Extinction rate of a population with double branching

Each site of an infinite chain is empty (0) or holds a particle (1). Strings of adjacent sites change as follows:
1 → 0 at rate 1
010 → 111 at rate 0.5
Bound the gap α above the empty state: the supremum of the rates at which the mean particle number decays exponentially from every finite start.

Bounds are rounded outwards (lower ones down, upper ones up). The percentage width comes from the printed bounds.

Let [w] count the occurrences of a pattern w, with * for any site, and let a prime denote the expected rate of change. Empty sites can be eliminated, as in [10] = [1] − [11]. Then
[1]′ = −2[11] + [111]
[11]′ = [1] − 4[11] + [1*1] − 0.5[1*11] − 0.5[11*1] + [1111]
[111]′ = 0.5[1] − [11] + [1*1] − 3.5[111] − [11*11] + [11111]

Lower bounds. These equations need not close. It is enough to find a combination F, at least a multiple of the particle number, with F′ ≤ −γF in every finite configuration; then α ≥ γ.
- F = [1] has F′ = −2[11] + [111]. On the configurations 1, 11, 101, 111, 1001, 1011, 1101, 1111, −F′/F is 0, 1.00, 0, 1.00, 0, 0.67, 0.67, 1.00. In general −F′ = [11] + [011] ≥ 0, which does not show decay.
- F = 50[1] − 19[11] = 31[1] + 19[01] has F′ = −19[1] − 24[11] − 19[1*1] + 50[111] + 9.5[1*11] + 9.5[11*1] − 19[1111]. On the configurations 1, 11, 101, 111, 1001, 1011, 1101, 1111, −F′/F is 0.38, 0.77, 0.57, 0.66, 0.38, 0.69, 0.69, 0.60. In general −F′ − 0.38F = 0.22[11] + 21.5[011] + 9.5[101] + 9.5[0011] + 9.5[0101] ≥ 0, so α ≥ 0.38.
- F = 30[1] − 19[11] + 6[111] = 17[1] + 7[01] + 6[010] has F′ = −16[1] + 10[11] − 13[1*1] + 9[111] + 9.5[1*11] + 9.5[11*1] − 19[1111] − 6[11*11] + 6[11111]. On the configurations 1, 11, 101, 111, 1001, 1011, 1101, 1111, −F′/F is 0.53, 0.54, 0.75, 0.55, 0.53, 0.58, 0.58, 0.56. In general −F′ − 0.53F = 0.1[1] + 0.07[11] + 0.82[111] + 3.5[0101] + 3.5[1010] + 6[01010] ≥ 0, so α ≥ 0.53.

Upper bounds. Ending the process once its particles span more than 3 sites only speeds the decay. The shapes 1, 11, 101, 111 then have the generator G = [[−1.5,0,0,0.5], [2,−2,0,0], [2,0,−3,0], [0,2,1,−3]]. The vector f = (28, 42, 24, 46) has −Gf = (19, 28, 16, 30) ≤ 0.679f, so α ≤ 0.679. Widths 2, 4, 6, 9, 12 with f optimized give 1.50, 0.586, 0.5632, 0.560839, 0.560773 (the last in 3 s).

An F with F′ ≥ −γF likewise gives α ≤ γ. Linear programs over the patterns up to each length, verified in integers, give:
length | α ≥ | α ≤ | seconds
1 | none | 1.00 | 0.2
2 | 0.381 | 0.764 | 0.2
3 | 0.538 | 0.626 | 0.2
4 | 0.5570 | 0.582 | 0.2
5 | 0.56047 | 0.5667 | 0.3
6 | 0.560720 | 0.5625 | 0.6
8 | 0.560760 | 0.56093 | 15

So 0.560760 ≤ α ≤ 0.560773, a width of 0.0023% of the upper bound. Of the lengths tried, 2 is the first to prove exponential extinction.